Casimir inequalities for a spin-(½, 1, ½) Heisenberg strip with three sites, one triangle and two squares per cell

Each cell n ∈ ℤ has spins aₙ, bₙ and cₙ of lengths ½, 1 and ½ (ħ = 1), and

H = Σₙ [2 (aₙ·bₙ + aₙ·cₙ + bₙ·cₙ + bₙ·aₙ₊₁ + cₙ·aₙ₊₂) + aₙ·bₙ₊₁].

Bound the ground-state energy per cell, e, in exact rationals by adding angular momenta.

Bounds and percentage ranges are rounded outwards (lower ends down, upper ends up), but a fraction's decimal after ≈ is rounded to the nearest. The gap and percentages come from the printed bounds.

Averaged over n, let x = ⟨aₙ·bₙ⟩, y = ⟨aₙ·cₙ⟩, z = ⟨aₙ·bₙ₊₁⟩, u = ⟨bₙ·cₙ⟩, v = ⟨bₙ·aₙ₊₁⟩ and w = ⟨cₙ·aₙ₊₂⟩, so that e = 2x + 2y + z + 2u + 2v + 2w. A block here is two groups of spins, with one coupling inside each and one between them. The pairs in a group of total length A add up to [A(A + 1) − Σs(s + 1)]/2, and groups of lengths A ≥ B have a scalar product in [−B(A + 1), AB]. A block's lowest level is a linear inequality on the means, and a linear program combines these.

Single bonds give x ≥ −1, y ≥ −3/4, z ≥ −1, u ≥ −1, v ≥ −1 and w ≥ −3/4, so e ≥ −2 − 3/2 − 1 − 2 − 2 − 3/2 = −10.

Blocks of three spins:
- With a₁ + c₁ of length 0 or 1, b₁·(a₁ + c₁) + 2 a₁·c₁ is at least 0 − 3/2 = −3/2 or −2 + 1/2 = −3/2, so x + 2y + u ≥ −3/2 (the last optimum had −7/2).
- a₂·(b₁ + b₂) ≥ −½×(2 + 1), so x + v ≥ −3/2 (was −2).
- a₃·(c₁ + b₃) ≥ −½×(3/2 + 1), so x + w ≥ −5/4 (was −7/4).
- a₂·(b₁ + b₃) ≥ −½×(2 + 1), so z + v ≥ −3/2 (was −2).
- c₁·(b₁ + a₃) ≥ −½×(3/2 + 1), so u + w ≥ −5/4 (was −7/4).
- a₃·(c₁ + b₂) ≥ −½×(3/2 + 1), so v + w ≥ −5/4 (was −7/4).
Then e = (x + 2y + u) + (1/2)(x + v) + (1/2)(x + w) + (z + v) + (u + w) + (1/2)(v + w) ≥ −3/2 − 3/4 − 5/8 − 3/2 − 5/4 − 5/8 = −25/4 = −6.25. An optimal point is x = −3/4, y = 0, z = −3/4, u = −3/4, v = −3/4, w = −1/2.

Blocks of up to four spins:
- With a₁ + b₁ of length ½ or 3/2, 3 c₁·(a₁ + b₁) + a₁·b₁ is at least −9/4 − 1 = −13/4 or −15/4 + 1/2 = −13/4, so x + 3y + 3u ≥ −13/4.
- a₂·(b₁ + b₂ + b₃) ≥ −½×(3 + 1), so x + z + v ≥ −2 (was −9/4).
- a₃·(c₁ + b₂ + b₃) ≥ −½×(5/2 + 1), so x + v + w ≥ −7/4 (was −2).
- a₃·(c₁ + b₂ + b₄) ≥ −½×(5/2 + 1), so z + v + w ≥ −7/4 (was −2).
Then e = (1/4)(x + 2y + u) + (1/2)(x + 3y + 3u) + (1/4)(x + z + v) + (x + v + w) + (3/4)(z + v + w) + (1/4)(u + w) ≥ −3/8 − 13/8 − 1/2 − 7/4 − 21/16 − 5/16 = −47/8 = −5.875. An optimal point is x = −5/8, y = 0, z = −5/8, u = −7/8, v = −3/4, w = −3/8.

Blocks of five spins:
- a₃·(c₁ + b₂ + b₃ + b₄) ≥ −½×(7/2 + 1), so x + z + v + w ≥ −9/4 (was −19/8).
Then e = (2/3)(x + 3y + 3u) + (1/3)(x + z + v + w) + (x + v + w) + (2/3)(z + v + w) ≥ −13/6 − 3/4 − 7/4 − 7/6 = −35/6 ≈ −5.8333. An optimal point is x = −1/2, y = −1/12, z = −1/2, u = −5/6, v = −5/6, w = −5/12. Such blocks of six gain nothing in x, y, z, u, v and w alone.

Bring in the uncoupled p = ⟨cₙ·aₙ₊₁⟩ and q = ⟨aₙ·aₙ₊₁⟩, which must cancel in the end:
- (a₁ + b₁ + c₁ + a₂)² ≥ 3/4 (spin ½ or more) puts its six pairs' sum at or above (3/4 − 3×3/4 − 2)/2, so x + y + u + v + p + q ≥ −7/4.
- With c₁ + a₃ of length 0 or 1, −2 a₂·(c₁ + a₃) + c₁·a₃ is at least 0 − 3/4 = −3/4 or −1 + 1/4 = −3/4, so w − 2p − 2q ≥ −3/4.
Then e = (1/2)(x + 2y + u) + (x + y + u + v + p + q) + (1/2)(x + z + v + w) + (1/2)(z + v + w) + (1/2)(u + w) + (1/2)(w − 2p − 2q) ≥ −3/4 − 7/4 − 9/8 − 7/8 − 5/8 − 3/8 = −11/2 = −5.5. An optimal point is x = −1/2, y = −1/12, z = −5/6, u = −5/6, v = −1/2, w = −5/12, p = −1/12, q = 1/4.

All two-group blocks of up to six among nine consecutive spins (ordered a₁, b₁, c₁, a₂, …), with 24 unknowns, give e ≥ −4.9596 from 22 inequalities, a separate certificate that is not printed. The uncoupled p and q were picked with hindsight, by trying subsets of the means in this program's certificate.

From above, take products of blocks in which two groups at full length are coupled to their least total spin. The projection theorem gives the moments, and a bond between blocks has their product. Periods of 1, 2 and 3 cells were searched.
- Single spins, repeated every cell: point a₁, c₁ up and b₁ down. Then x = −1/2, y = 1/4, z = −1/2, u = −1/2, v = −1/2 and w = 1/4, so e ≤ −5/2 = −2.5.
- Pairs, repeated every cell: couple b₁ with c₁ to total spin ½, pointing down, so that ⟨b₁·c₁⟩ = −1, ⟨bᶻ₁⟩ = −2/3 and ⟨cᶻ₁⟩ = 1/6; point a₁ up. Then x = −1/3, y = 1/12, z = −1/3, u = −1, v = −1/3 and w = 1/12, so e ≤ −10/3 ≈ −3.3333.
- Up to four spins, repeated every cell: couple b₁ with c₁ + a₂ (spin 1) to a singlet, so that, for example, ⟨b₁·c₁⟩ = −1. Then x = 0, y = 0, z = 0, u = −1, v = −1 and w = 0, so e ≤ −4.

Numerically, locally translation-invariant density matrices on 9 spins certify e ≥ −4.508 (0.4 s for the best cluster tried), and a matrix-product state of bond dimension 32 certifies e ≤ −4.392 (2 s). The gap between the rational bounds −4.9596 (from all two-group blocks) and −4 is 0.960, about 22% of |e| ≈ 4.392. By the numerical bounds, the rational lower bound's own error is 47 to 60% of that gap.

The matrix-product state has x = −0.637, y = 0.168, z = −0.395, u = −0.965, v = −0.507, w = −0.058, p = 0.139 and q = 0.174 (uncertified). Its excess over −11/2 is the sum of each inequality's slack times its multiplier:

inequality | slack | multiplier | product
x + 2y + u ≥ −3/2 | 0.234 | 1/2 | 0.117
x + y + u + v + p + q ≥ −7/4 | 0.122 | 1 | 0.122
x + z + v + w ≥ −9/4 | 0.653 | 1/2 | 0.327
z + v + w ≥ −7/4 | 0.790 | 1/2 | 0.395
u + w ≥ −5/4 | 0.227 | 1/2 | 0.114
w − 2p − 2q ≥ −3/4 | 0.066 | 1/2 | 0.033

These products, from the rounded means, add up to 1.108.

With coupling J on the x, y, u, v and w bonds, e = Jx + Jy + z + Ju + Jv + Jw. Keep to coupled pairs. Other blocks can then be used too:
- a₃·(c₁ + b₄) ≥ −½×(3/2 + 1), so z + w ≥ −5/4.

J | optimal x, y, z, u, v, w | e ≥
0 to 1 | −1/2, 1/12, −1, −1, −1/2, −1/4 | −1 − (13/6)J
1 to 4 | −1/2, −1/12, −1/2, −5/6, −5/6, −5/12 | −1/2 − (8/3)J